The Hartree–Fock weight in dimethyl disulfide, from energy moments

Dimethyl disulfide, C₂H₆S₂, has the SMILES CSSC, whose order numbers its heavy atoms. The conformer taken has these (x, y, z) in Å and their images under (x, y) → (−x, −y): C1 (0.27, 1.82, −0.10), S2 (−0.52, 0.85, 1.18), H on C1 (1.32, 2.00, 0.13), H on C1 (−0.26, 2.78, −0.13), H on C1 (0.18, 1.35, −1.08). Ĥ is the Coulomb Hamiltonian of 8 electrons (42 more are frozen) in 7 orbitals: 11b² 12a² 12b² 13a² of Hartree–Fock (RHF) in cc-pVDZ, and the span of their 3 most occupied MP2 natural virtuals. Its rounded integrals define a finite-basis problem, not the continuum one. Energies are in mEh, with totals counted from E(RHF) = −874.290 Eh. The Fock levels are 11b −493, 12a −440, 12b −355, 13a −345, 13b 343, 14b 432 and 14a 452. Percentages are uncertified weights of vectors in excitations i → a of the RHF determinant (only the largest are listed).

ψ is the lowest of 254 ¹A states (in C₂), with energy E₀. Bound w = |⟨Φ|ψ⟩|², for the RHF determinant Φ, from its Lanczos coefficients a_k (diagonal) and b_k, which encode its energy moments, and a sharp floor under the second level. Bounds are rounded outwards. Widths are taken from the printed bounds; other table entries, intermediate steps and diagnostics use unrounded values.

As exceptions, (V/D)², the share of the variance and the share of the slack come from the printed numbers.

The second ¹A level (95% 12b → 13b), rounded down, is β = 386. A verified Cholesky factorization of Ĥ − β plus a rank-one term proves that only ψ lies below it (this step needs the whole matrix, and is not timed below). So w is Φ's whole weight below 386. These are the heaviest excitations in ψ, each with the norm V and mean energy D of its part of ĤΦ, and the first-order weight (V/D)² (all uncertified):
excitation | coupling V | energy D | (V/D)² | weight in ψ
12a² → 13b² | 56 | 1035 | 0.0029 | 0.0023
12a 13a → 13b 14b | 59 | 1098 | 0.0029 | 0.0023
13a² → 13b² | 36 | 821 | 0.0019 | 0.0015
13a² → 14b² | 43 | 1013 | 0.0018 | 0.0014
12b 13a → 13b 14a | 36 | 984 | 0.0013 | 0.0012

Their V² make up 44% of the variance, b₁² = 158.78². With a₁ = 0, Cantelli's inequality gives w ≥ 386²/(386² + 158.78²) ≈ 0.855. Next, a₂ = 1242.95, so the Ritz values are 621.475 ∓ √(621.475² + 158.78²) = −19.96 and 1262.91. As E₀ is below the first, averaging (Ĥ − 1262.91)² in Φ gives w ≤ (158.78² + 1262.91²)/1282.87² ≈ 0.985 (Gauss). For the other side, the pivots of the Lanczos matrix minus β start from d₁ = −386, with d₂ = 1242.95 − 386 + 158.78²/386 = 922.3. Closing the chain with a* = β + b₂²/d₂ = 386 + 297.87²/922.3 = 482.2 makes β an eigenvalue, with the levels −23.1, 386 and 1362.3 (Gauss–Radau) and the lowest eigenvector (1, −0.1456, 0.0858). No spectrum with these moments has less weight below β (Chebyshev–Markov–Stieltjes), so w ≥ 1/(1 + 0.1456² + 0.0858²) ≈ 0.972.

Repeating this for 7 steps (1 ms to find a_k and b_k), the lowest levels also enclose E₀ (Lehmann, Ritz). The last column uses the uncertified w = 0.98211:
k | a_k | b_k | d_k | a* | E₀ ≥ | E₀ ≤ | w ≥ | w ≤ | width/(1 − w)
1 | 0 | 159 | −386 | 321 | −65.4 | 0 | 0.855 | 1 | 8.1
2 | 1243 | 298 | 922 | 482 | −23.2 | −19.9 | 0.972 | 0.985 | 0.73
3 | 1853 | 721 | 1371 | 765 | −21.17 | −20.72 | 0.9806 | 0.9829 | 0.13
4 | 1798 | 752 | 1033 | 933 | −20.963 | −20.871 | 0.98176 | 0.98234 | 0.032
5 | 2125 | 930 | 1192 | 1111 | −20.925 | −20.901 | 0.98201 | 0.98220 | 0.011
6 | 2036 | 793 | 924 | 1066 | −20.9163 | −20.9108 | 0.982081 | 0.982131 | 0.0028
7 | 2164 | 771 | 1098 | 927 | −20.9141 | −20.9129 | 0.982102 | 0.982115 | 0.00073

At k = 3, 66% of the slack is in the lower bound, whose spectrum puts 0.0037 at 386. The true second level has 1.5×10⁻⁵, and the heaviest excited levels have 0.0016 at 1185 (21% 12a² → 14b²), 0.0015 at 1268 (22% 11b 12a → 14b 14a) and 0.0021 at 1423 (35% 11b² → 14a²), uncertified. Lowering β to 183 or 60 would leave w ≥ 0.9761 or 0.949. Knowing E₀ = −20.91 would give Eckart's w ≥ 386/406.91 ≈ 0.948, and Gordon's w ≤ 1/(1 + (20.91/158.78)²) ≈ 0.983, and then [0.9807, 0.9824] at k = 2, [0.98189, 0.98216] at k = 3 and [0.982066, 0.982122] at k = 4.

Varying S2–S3 (moving its two sides rigidly), with new orbitals each time:
S2–S3 | b₁ | a₂ | b₂ | β | w ≥ (Cantelli) | w at k = 2 | w later | heaviest excitation
1.70 Å | 157 | 1284 | 307 | 426 | 0.880 | [0.975, 0.986] | [0.9821, 0.9841] at k = 3 | 0.23% 13a² → 13b²
1.99 Å | 159 | 1243 | 298 | 386 | 0.855 | [0.972, 0.985] | [0.9806, 0.9829] at k = 3 | 0.23% 12a² → 13b²
2.30 Å | 162 | 1123 | 401 | 212 | 0.630 | [0.915, 0.981] | [0.9677, 0.9725] at k = 4 | 1.2% 12a² → 13b²
2.70 Å | 170 | 938 | 545 | 65 | 0.127 | [0.486, 0.970] | [0.9187, 0.9235] at k = 7 | 3.1% 12a² → 13b²
3.20 Å | 178 | 756 | 634 | −32 | none | [0, 0.953] | [0.7980, 0.8018] at k = 10 | 19% 13a² → 13b²